Bazley's projection for a perturbed oscillator in three dimensions

(a) A particle in three dimensions has H = −∇² + V with V = V₀ + P, V₀ = r² and P = 12r²/(r² + 1) (ħ²/2m = 1). E₀ is its lowest energy with angular momentum ℓ = 3. Bound E₀ from below using only matrix elements of 1/P.
(b) As in (a), with P = 12r²/(r² + 2).
(c) As in (a), with P = 12r²/(r² + 4).

Bounds are rounded outwards (lower ones down, upper ones up). Gaps and percentages come from the rounded numbers as printed.

(a) Writing ψ = r³Yf(r), with Y a spherical harmonic, makes f a radial function in 9 dimensions, with ∇²f = f″ + 8f′/r and weight r⁸.

With V₀ alone the levels are eₙ = 4n + 9, so E₀ ≥ 9. As P > 0, Cauchy–Schwarz gives P ≥ Σ|φᵢ⟩(M⁻¹)ᵢⱼ⟨φⱼ| over the first few eigenfunctions, with Mᵢⱼ = (φᵢ, φⱼ/P). This leaves all other levels unmoved. Here 1/P = 1/12 + 1/(12r²). In units of ‖φ₀‖², integrals are averages over e^(−r²), with ⟨rⁿ⁺²⟩/⟨rⁿ⟩ = (n + 9)/2.

Start with φ₀ = e^(−r²/2):
  M₀₀ = ⟨1/(12r²) + 1/12⟩ = 1/42 + 1/12 = 3/28
The lowest level moves to 9 + 28/3 = 55/3, but e₁ = 13 stays put and caps the bound.

Add φ₁ = (1 − 2r²/9)e^(−r²/2), of energy 13 and squared norm 2/9:
  M₀₁ = ⟨1/(12r²) + 7/108 − r²/54⟩ = 1/42 + 7/108 − 1/12 = 1/189
  M₁₁ = ⟨1/(12r²) + 5/108 − 8r²/243 + r⁴/243⟩ = 1/42 + 5/108 − 4/27 + 11/108 = 1/42
On this span the operator is diag(e) + M⁻¹diag(‖φ‖²) = [[1899/103, −48/103], [−216/103, 2311/103]]. Its characteristic equation 103E² − 4210E + 42507 = 0 has no root below 18.205, but e₂ = 17 stays put and caps the bound.

Upper bound. Take f = (1 + r²)φ with φ = e^(−r²), where the prefactor cancels the denominator of P. Averaging over the normalized φ², ⟨rⁿ⁺²⟩/⟨rⁿ⟩ = (n + 9)/4, so ⟨r²⟩ = 9/4, ⟨r⁴⟩ = 99/16 and ⟨r⁶⟩ = 1287/64. Then
  norm = ⟨r⁴ + 2r² + 1⟩ = 99/16 + 9/2 + 1 = 187/16
  kinetic = ⟨4r⁶⟩ = 1287/16
  potential = ⟨r⁶ + 14r⁴ + 13r²⟩ = 1287/64 + 693/8 + 117/4 = 8703/64
and E₀ ≤ (1287/16 + 8703/64)/(187/16) = 13851/748 < 18.52.

So 17.00 ≤ E₀ ≤ 18.52, a gap of 16% of the shift that P causes (9.22). Numerically (uncertified) E₀ ≈ 18.218. On the same scale the lower bounds 9.00, 13.00 and 17.00 miss it by 100%, 57% and 13%, and the upper by 3.3%.

(b) With V₀ alone the levels are eₙ = 4n + 9, so E₀ ≥ 9. Here 1/P = 1/12 + 1/(6r²).

Start with φ₀ = e^(−r²/2):
  M₀₀ = ⟨1/(6r²) + 1/12⟩ = 1/21 + 1/12 = 11/84
The lowest level moves to 9 + 84/11 = 183/11, but e₁ = 13 stays put and caps the bound.

Add φ₁ = (1 − 2r²/9)e^(−r²/2), of energy 13 and squared norm 2/9:
  M₀₁ = ⟨1/(6r²) + 5/108 − r²/54⟩ = 1/21 + 5/108 − 1/12 = 2/189
  M₁₁ = ⟨1/(6r²) + 1/108 − 7r²/243 + r⁴/243⟩ = 1/21 + 1/108 − 7/54 + 11/108 = 11/378
On this span the operator is diag(e) + M⁻¹diag(‖φ‖²) = [[2547/151, −96/151], [−432/151, 3151/151]]. Its characteristic equation 151E² − 5698E + 52875 = 0 has no root below 16.455, which is under e₂ = 17 and so bounds E₀.

Upper bound. Take f = (2 + r²)φ with φ = e^(−5r²/6), where the prefactor cancels the denominator of P. Averaging over the normalized φ², ⟨rⁿ⁺²⟩/⟨rⁿ⟩ = 3(n + 9)/10, so ⟨r²⟩ = 27/10, ⟨r⁴⟩ = 891/100 and ⟨r⁶⟩ = 34749/1000. Then
  norm = ⟨r⁴ + 4r² + 4⟩ = 891/100 + 54/5 + 4 = 2371/100
  kinetic = ⟨25r⁶/9 + 40r⁴/9 + 16r²/9⟩ = 3861/40 + 198/5 + 24/5 = 5637/40
  potential = ⟨r⁶ + 16r⁴ + 28r²⟩ = 34749/1000 + 3564/25 + 378/5 = 252909/1000
and E₀ ≤ (5637/40 + 252909/1000)/(2371/100) < 16.611.

So 16.455 ≤ E₀ ≤ 16.611, a gap of 2.1% of the shift that P causes (7.50). Numerically (uncertified) E₀ ≈ 16.5036. On the same scale the lower bounds 9.000, 13.000 and 16.455 miss it by 100%, 47% and 0.65%, and the upper by 1.4%.

(c) With V₀ alone the levels are eₙ = 4n + 9, so E₀ ≥ 9. Here 1/P = 1/12 + 1/(3r²).

Start with φ₀ = e^(−r²/2):
  M₀₀ = ⟨1/(3r²) + 1/12⟩ = 2/21 + 1/12 = 5/28
The lowest level moves to 9 + 28/5 = 73/5, but e₁ = 13 stays put and caps the bound.

Add φ₁ = (1 − 2r²/9)e^(−r²/2), of energy 13 and squared norm 2/9:
  M₀₁ = ⟨1/(3r²) + 1/108 − r²/54⟩ = 2/21 + 1/108 − 1/12 = 4/189
  M₁₁ = ⟨1/(3r²) − 7/108 − 5r²/243 + r⁴/243⟩ = 2/21 − 7/108 − 5/54 + 11/108 = 5/126
On this span the operator is diag(e) + M⁻¹diag(‖φ‖²) = [[4059/271, −192/271], [−864/271, 5143/271]]. Its characteristic equation 271E² − 9202E + 76419 = 0 has no root below 14.476, which is under e₂ = 17 and so bounds E₀.

Upper bound. Take f = (4 + r²)φ with φ = e^(−5r²/6), where the prefactor cancels the denominator of P. Averaging over the normalized φ², ⟨rⁿ⁺²⟩/⟨rⁿ⟩ = 3(n + 9)/10, so ⟨r²⟩ = 27/10, ⟨r⁴⟩ = 891/100 and ⟨r⁶⟩ = 34749/1000. Then
  norm = ⟨r⁴ + 8r² + 16⟩ = 891/100 + 108/5 + 16 = 4651/100
  kinetic = ⟨25r⁶/9 + 140r⁴/9 + 196r²/9⟩ = 3861/40 + 693/5 + 294/5 = 11757/40
  potential = ⟨r⁶ + 20r⁴ + 64r²⟩ = 34749/1000 + 891/5 + 864/5 = 385749/1000
and E₀ ≤ (11757/40 + 385749/1000)/(4651/100) < 14.614.

So 14.476 ≤ E₀ ≤ 14.614, a gap of 2.5% of the shift that P causes (5.57). Numerically (uncertified) E₀ ≈ 14.5680. On the same scale the lower bounds 9.000, 13.000 and 14.476 miss it by 100%, 28% and 1.7%, and the upper by 0.83%.